The 0–0 Franck–Condon factor for ²⁷Al³¹P⁻ → ²⁷Al³¹P

In the photodetachment of ²⁷Al³¹P⁻, each electronic state has a vibrational Hamiltonian H = −B d²/dρ² + V on ρ = r/rₑ > 0, where r is the bond length and z = 1 − 1/ρ. In cm⁻¹, for the reduced mass 14.42 u, without rotation or electron spin:

²⁷Al³¹P⁻ (²Σ⁺): rₑ = 2.136 Å, B = 0.2562, V = 283100z² − 307000z³ − 379000z⁴ − 162000z⁵ + 10000000z⁶, fitted to B3LYP/def2-TZVPPD energies from 1.90 to 2.50 Å.
²⁷Al³¹P (³Π): rₑ = 2.223 Å, B = 0.2366, V = 221900z² − 314000z³ − 189000z⁴ + 112000z⁵ + 5700000z⁶, fitted to B3LYP/def2-TZVPP energies from 1.98 to 2.64 Å.

Outside those ranges each V is only made to keep a single well. These rounded numbers define the problem. Use energy bounds to enclose q, the squared overlap in r of the two exact ground states. All claims are about this model, not about experiment.

Bounds, including any figure marked "at least", are rounded outwards (lower ones down, upper ones up), with Eckart's ε − L and α rounded up, and β − L down. Percentages, ratios and ⟨V⟩ (as ε less the kinetic energy) come from the printed numbers, but ε − L for several functions does not.

If a trial state has energy ε, and L ≤ E₀ and ε < β ≤ E₁, then Eckart's inequality limits its angle α from the ground state: sin²α ≤ (ε − L)/(β − L), in radians. A better L is Temple's, ε − σ²/(β − ε), where σ² is the energy variance. Kratzer's potential D(z − η)² supplies a first L, and β, through its levels D(1 − η)²(1 − g/n²), with g = D/B and n = v + ½ + √(g + ¼).

For ²⁷Al³¹P⁻, V ≥ 218400z² (g = 852460) gives L = 236.4, and V ≥ 220000(z − 0.0009)² − 1 gives β = 708.2. The state ρ^1048.8 exp(−1047ρ) has kinetic energy 0.2562·1047²/2096.6 = 133.954 and ⟨V⟩ ≈ 134.682, so ε ≤ 268.636. Then sin²α ≤ 32.3/471.8, and α ≤ 0.265. Its energy variance is 61.57, so Temple's bound is L = 268.495, which gives sin²α ≤ 0.141/439.7 and α ≤ 0.0180. On a grid, uncertified, α = 0.0049.

For ²⁷Al³¹P, V ≥ 155900(z − 0.00035)² − 0.07 (g = 658920) gives L = 191.7, and V ≥ 156000(z − 0.001)² − 1 gives β = 572.6. The state ρ^966.06 exp(−964ρ) has kinetic energy 0.2366·964²/1931.12 = 113.857 and ⟨V⟩ ≈ 114.583, so ε ≤ 228.440. Then sin²α ≤ 36.8/380.9, and α ≤ 0.317. Its energy variance is 81.78, so Temple's bound is L = 228.201, which gives sin²α ≤ 0.239/344.3 and α ≤ 0.0264. On a grid, uncertified, α = 0.0066.

In r the trial states decay as exp(−490.16854r) and exp(−433.64822r), and peak at 2.1397 and 2.2278 Å. With I(n, k) = Γ(n)/kⁿ their overlap is

I(2015.86, 923.81676)/√(I(2098.6, 980.33708)·I(1933.12, 867.29644)) ≈ 0.66342 ≈ cos 0.84542.

Angles between states obey the triangle inequality, so with Temple's bounds the exact states are 0.84542 ± 0.0444 apart, and 0.396 ≤ q ≤ 0.485. The table's later rows mix in neighbouring powers of ρ, equally on both sides, and θ is the angle between the two trial states.

functions | L from | ε − L of ²⁷Al³¹P⁻ | α of ²⁷Al³¹P⁻ | ε − L of ²⁷Al³¹P | α of ²⁷Al³¹P | θ | q | width/0.440700 | time
1 | Kratzer | 32.3 | 0.265 | 36.8 | 0.317 | 0.8454 | [0.02, 0.94] | 209% | –
1 | Temple | 0.141 | 0.0180 | 0.239 | 0.0264 | 0.84542 | [0.396, 0.485] | 20% | 6 ms
3 | Temple | 0.140 | 0.0179 | 0.237 | 0.0263 | 0.84539 | [0.396, 0.485] | 20% | 10 ms
5 | Temple | 4.56×10⁻⁵ | 0.000323 | 0.000173 | 0.000709 | 0.844865 | [0.4396, 0.4417] | 0.48% | 10 ms
7 | Temple | 2.05×10⁻⁶ | 6.83×10⁻⁵ | 4.98×10⁻⁶ | 0.000121 | 0.8448615 | [0.44048, 0.44087] | 0.088% | 20 ms
9 | Temple | 1.06×10⁻⁸ | 4.92×10⁻⁶ | 1.13×10⁻⁷ | 1.82×10⁻⁵ | 0.84486124 | [0.440654, 0.440700] | 0.010% | 30 ms

Three functions gain almost nothing over one. From 1 to 9 functions the sum of Temple's two gaps shrinks 3100000-fold, but that of the angles, which go as their square roots, only 1900-fold. In the last row ²⁷Al³¹P contributes 79% of the total. Harmonic states exp(−a(r − rₑ)²/2), with a₁ = 230.398 and a₂ = 195.971 Å⁻² and centres 0.087 Å apart, would give q = [2√(a₁a₂)/(a₁ + a₂)]·exp(−0.087²a₁a₂/(a₁ + a₂)) ≈ 0.44717, too high by at least 0.0064. In the Franck–Condon approximation, at least 55.9% of the transitions leave ²⁷Al³¹P vibrationally excited. The nine functions put the zero-point energies in [268.59728, 268.59729] and [228.38001, 228.38002], so it changes by an amount in [−40.21728, −40.21726] cm⁻¹.

Gaps and ratios use the printed bounds unless stated. Intermediate decimals and uncertified values are each rounded from full precision.